Building the Kantorovich potential of six electrons on 11 sites of a triangular lattice

A finite lattice model has six electrons, at most one per site. Along two unit vectors at 60°, the sites are A (2,0), B (3,0), C (4,0), D (1,1), E (2,1), F (3,1), G (0,2), H (1,2), J (2,2), K (3,2), L (1,3):

    A B C
   D E F
  G H J K
     L

The Coulomb pair energy 120/r is rounded to w = 120, 69, 60, 45, 40, 35 at squared distances r² = 1, 3, 4, 7, 9, 12. The mean occupations are ρ = A 0.4, B 0.6, C 0.8, D 0.4, E 0.4, F 0.6, G 0.4, H 0.4, J 0.6, K 0.8, L 0.6. A plan is a mixture of configurations (lists of occupied sites) with these means, and V is the least mean repulsion of any plan. No quantum state with these occupations has less.

The pair energies are
    B   C   D   E   F   G   H   J   K   L
A 120  60 120 120  69  60  69  60  45  45
B     120  69 120 120  45  60  69  60  45
C          45  69 120  35  45  60  69  40
D             120  60 120 120  69  45  60
E                 120  69 120 120  69  69
F                      45  69 120 120  60
G                         120  60  40  69
H                             120  60 120
J                                 120 120
K                                      69

Given any potential u on the sites, call a configuration's repulsion minus its sum of u its net energy. If c is the lowest of the 462 net energies, averaging gives V ≥ c + Σ u_i ρ_i. Start from the Hartree potential Σ_{j≠i} w_ij ρ_j, rounded: u = A 408, B 450, C 361, D 419, E 539, F 517, G 339, H 477, J 501, K 380, L 367. The lowest is ACFGHJ, with c = 1112 − 408 − 361 − 517 − 339 − 477 − 501 = −1491, so V ≥ −1491 + 2566.6 = 1075.6.

If every lowest configuration has at most k electrons in a set S, but ρ(S) > k, raising u on S by δ gains δ(ρ(S) − k), until a fuller configuration ties. Each step scans many sets for an S with a large gain. It lists the configurations that are lowest, then one that ties with them soonest and its present net energy. A site written twice counts double, and is raised by 2δ.
1. S = BCJKL has ρ = 3.4 but gets 2 from ACFGHJ. ABFGJL has 3 there, at 1107 − 408 − 450 − 517 − 339 − 501 − 367 = −1475, so δ = 16. Now u = (408, 466, 377, 419, 539, 517, 339, 477, 517, 396, 383), c = −1523, V ≥ 1098.
2. S = CFK has ρ = 2.2 but gets at most 2 from ABFGJL, ACFGHJ. ACFHKL has 3 there, at 1060 − 408 − 377 − 517 − 477 − 396 − 383 = −1498, so δ = 25. Now u = (408, 466, 402, 419, 539, 542, 339, 477, 517, 421, 383), c = −1573, V ≥ 1103.
3. S = BCEJL has ρ = 3 but gets 2 from ACFGHJ, ACFHKL. BCDHJK has 3 there, at 1131 − 466 − 402 − 419 − 477 − 517 − 421 = −1571, so δ = 2. Now u = (408, 468, 404, 419, 541, 542, 339, 477, 519, 421, 385), c = −1577, V ≥ 1105.
4. S = JL has ρ = 1.2 but gets 1 from ACFGHJ, ACFHKL, BCDHJK, CDEFKL. ACFGJL has 2 there, at 1023 − 408 − 404 − 542 − 339 − 519 − 385 = −1574, so δ = 3. Now u = (408, 468, 404, 419, 541, 542, 339, 477, 522, 421, 388), c = −1580, V ≥ 1105.6.
5. S = ABE has ρ = 1.4 but gets 1 from ACFGHJ, ACFGJL, ACFHKL, BCDHJK, CDEFKL. ACEGJK has 2 there, at 1056 − 408 − 404 − 541 − 339 − 522 − 421 = −1579, so δ = 1. Now u = (409, 469, 404, 419, 542, 542, 339, 477, 522, 421, 388), c = −1581, V ≥ 1106.
6. S = ABBCCEFFJK has ρ = 6.2 but gets 6 from ACEGJK, ACFGHJ, ACFGJL, ACFHKL, BCDHJK, BEFGKL, CDEFKL. BCEGJK has 7 there, at 1125 − 469 − 404 − 542 − 339 − 522 − 421 = −1572, so δ = 9. Now u = (418, 487, 422, 419, 551, 560, 339, 477, 531, 430, 388), c = −1635, V ≥ 1107.8.
7. S = AABBCDEFJKL has ρ = 6.2 but gets at most 6 from ACEGJK, ACFGHJ, ACFGJL, ACFHKL, BCDHJK, BCEGJK, BEFGKL, CDEFKL. ACDFJL has 7 there, at 1108 − 418 − 422 − 419 − 560 − 531 − 388 = −1630, so δ = 5. Now u = (428, 497, 427, 424, 556, 565, 339, 477, 536, 435, 393), c = −1665, V ≥ 1108.8.

The lowest configurations can now be mixed into ρ, and such a plan attains the bound:
probability | configuration | repulsion | sum of u
0.2 | ACDFJL | 1108 | 2773
0.2 | ACFHKL | 1060 | 2725
0.2 | BCDHJK | 1131 | 2796
0.2 | BCEGJK | 1125 | 2790
0.2 | BEFGKL | 1120 | 2785
Hence V = 0.2·1108 + 0.2·1060 + 0.2·1131 + 0.2·1125 + 0.2·1120 = 1108.8, which is 174.72 below the mean field, Σ_{i<j} w_ij ρ_i ρ_j = 1283.52. Relative to that 174.72, the gap was 19% initially, 3.3% after step 2, 1.8% after step 4 and 0.57% after step 6.

A state with this density exceeds V by its mean net energy above c. The next configurations are ABFHKL (1 above), ACEFGJ (1 above), ACEFHK (1 above), BDEFKL (1 above), ABCHJK (2 above) and BCDEKL (2 above). So any state with this density, quantum or classical, whose repulsion is at most 1108.9 has at least 90% of its probability on the nine lowest ones.